Ground-state phase diagram of the Ising model on the Cairo pentagonal lattice

The infinite Cairo pentagonal lattice has sites (0,0), (4,4) of type A and (1,−3), (−3,−1), (3,1), (−1,3) of type B, repeated with periods (8,0) and (0,8), with metric R² = x² + y². Each site has a spin σ = ±1, and H = Σ J σᵢσⱼ, counting each pair once, with couplings labelled by symmetry class.

class | R² | example | pairs per site
1 | 8 | (5,−1) to (3,1), B–B | 1/3
2 | 10 | (0,0) to (3,1), A–B | 4/3
4 | 26 | (0,0) to (1,5), A–B | 4/3

Bound the ground-state energy per site, E₀, for all real J₁, J₂ and J₄.

With spatial averages C = ⟨σᵢσⱼ⟩, the energy per site is E = (1/3)J₁C₁ + (4/3)J₂C₂ + (4/3)J₄C₄. An inequality that holds in every state of a small cluster can be averaged over all the cluster's symmetry images. That makes it a linear constraint on these moments in any configuration, periodic or not. Below, a, b, c, … are the values on a cluster's sites, in order, and brackets give the classes of their pairs.

On the triangle a (5,−1), b (0,0), c (3,1) [ac in class 1; bc in 2; ab in 4], ⟨(a+b−c)²⟩ = 3 − 2C₁ − 2C₂ + 2C₄ ≥ 1, as the sum is odd, so L₁ = 1 − C₁ − C₂ + C₄ ≥ 0.
On the sites of L₁, (b+c−a)² ≥ 1 gives L₂ = 1 − C₁ + C₂ − C₄ ≥ 0.
On the sites of L₁, (a−b+c)² ≥ 1 gives L₃ = 1 + C₁ − C₂ − C₄ ≥ 0.
On the sites of L₁, (a+b+c)² ≥ 1 gives L₄ = 1 + C₁ + C₂ + C₄ ≥ 0.
On the 4-site cluster a (4,4), b (3,1), c (0,0), d (−1,3) [ab, bc, cd in 2; da in 4], one of a = b, b = c, c = d, d ≠ a must fail. Their failure rates obey 3(1 − C₂)/2 + (1 + C₄)/2 ≥ 1, or L₅ = 2 − 3C₂ + C₄ ≥ 0.
On a (0,0), b (−1,3), c (4,4), d (5,−1) [ab in 2; bc, cd, da in 4], one of a = b, b ≠ c, c ≠ d, d ≠ a must fail. Their failure rates obey (1 − C₂)/2 + 3(1 + C₄)/2 ≥ 1, or L₆ = 2 − C₂ + 3C₄ ≥ 0.
On a (0,0), b (5,−1), c (4,4), d (−1,3) [da in 2; ab, bc, cd in 4], one of a = b, b = c, c = d, d ≠ a must fail. Their failure rates obey 3(1 − C₄)/2 + (1 + C₂)/2 ≥ 1, or L₇ = 2 + C₂ − 3C₄ ≥ 0.
On a (4,4), b (−1,3), c (0,0), d (3,1) [bc, cd, da in 2; ab in 4], one of a = b, b ≠ c, c ≠ d, d ≠ a must fail. Their failure rates obey (1 − C₄)/2 + 3(1 + C₂)/2 ≥ 1, or L₈ = 2 + 3C₂ − C₄ ≥ 0.

These enclose a polytope with 6 vertices. As E is linear, its least value at a vertex bounds E₀ from below.

vertex | k with Lₖ = 0 | C₁ | C₂ | C₄ | E
I | 1, 2, 3, 5, 7 | 1 | 1 | 1 | (J₁ + 4J₂ + 4J₄)/3
II | 1, 2, 4, 6, 8 | 1 | −1 | −1 | (J₁ − 4J₂ − 4J₄)/3
III | 1, 5, 6 | 0 | 1/2 | −1/2 | (2J₂ − 2J₄)/3
IV | 2, 7, 8 | 0 | −1/2 | 1/2 | (2J₄ − 2J₂)/3
V | 3, 4, 5, 6 | −1 | 1/2 | −1/2 | (2J₂ − J₁ − 2J₄)/3
VI | 3, 4, 7, 8 | −1 | −1/2 | 1/2 | (2J₄ − J₁ − 2J₂)/3

Periodic structures realize these:
I: σ = +1 everywhere.
II: σ = −1 on type A and σ = +1 on type B.
III: σ = −1 only where x + y ≡ 0, 2, 12, 14 mod 16 (12-site cell).
IV: σ = −1 only where x − y ≡ 0, 6, 10 mod 16 (12-site cell).
V: σ = +1 only at (−3,−1), (3,1), (7,3), (4,4), (1,5), with periods (8,8), (8,−8) (12-site cell).
VI: σ = −1 only at (5,−1), (0,0), (−5,1), (−1,3), (7,3), (4,4), with periods (8,8), (8,−8) (12-site cell).

As all 6 are realized, the bound is always exact. A realized vertex is a ground state wherever no adjacent vertex (in brackets) is lower:
I: J₂ + J₄ ≤ 0 (II), J₁ + 2J₂ + 6J₄ ≤ 0 (III), J₁ + 6J₂ + 2J₄ ≤ 0 (IV), J₁ + J₂ + 3J₄ ≤ 0 (V), J₁ + 3J₂ + J₄ ≤ 0 (VI).
II: J₂ + J₄ ≥ 0 (I), 6J₂ + 2J₄ ≥ J₁ (III), 2J₂ + 6J₄ ≥ J₁ (IV), 3J₂ + J₄ ≥ J₁ (V), J₂ + 3J₄ ≥ J₁ (VI).
III: J₁ + 2J₂ + 6J₄ ≥ 0 (I), J₁ ≥ 6J₂ + 2J₄ (II), J₁ ≤ 0 (V).
IV: J₁ + 6J₂ + 2J₄ ≥ 0 (I), J₁ ≥ 2J₂ + 6J₄ (II), J₁ ≤ 0 (VI).
V: J₁ + J₂ + 3J₄ ≥ 0 (I), J₁ ≥ 3J₂ + J₄ (II), J₁ ≥ 0 (III), J₄ ≥ J₂ (VI).
VI: J₁ + 3J₂ + J₄ ≥ 0 (I), J₁ ≥ J₂ + 3J₄ (II), J₁ ≥ 0 (IV), J₂ ≥ J₄ (V).

The last table starts from the box in which each moment has its own range, and admits the Lₖ by cluster size. It counts the region's vertices and those that a structure realizes. The searches whose results were kept took 0.3 s.

inequalities | vertices | realized | relative volume
none | 8 | 2 | 4.00
up to 3 sites | 4 | 2 | 1.33
up to 4 sites | 6 | 6 | 1.00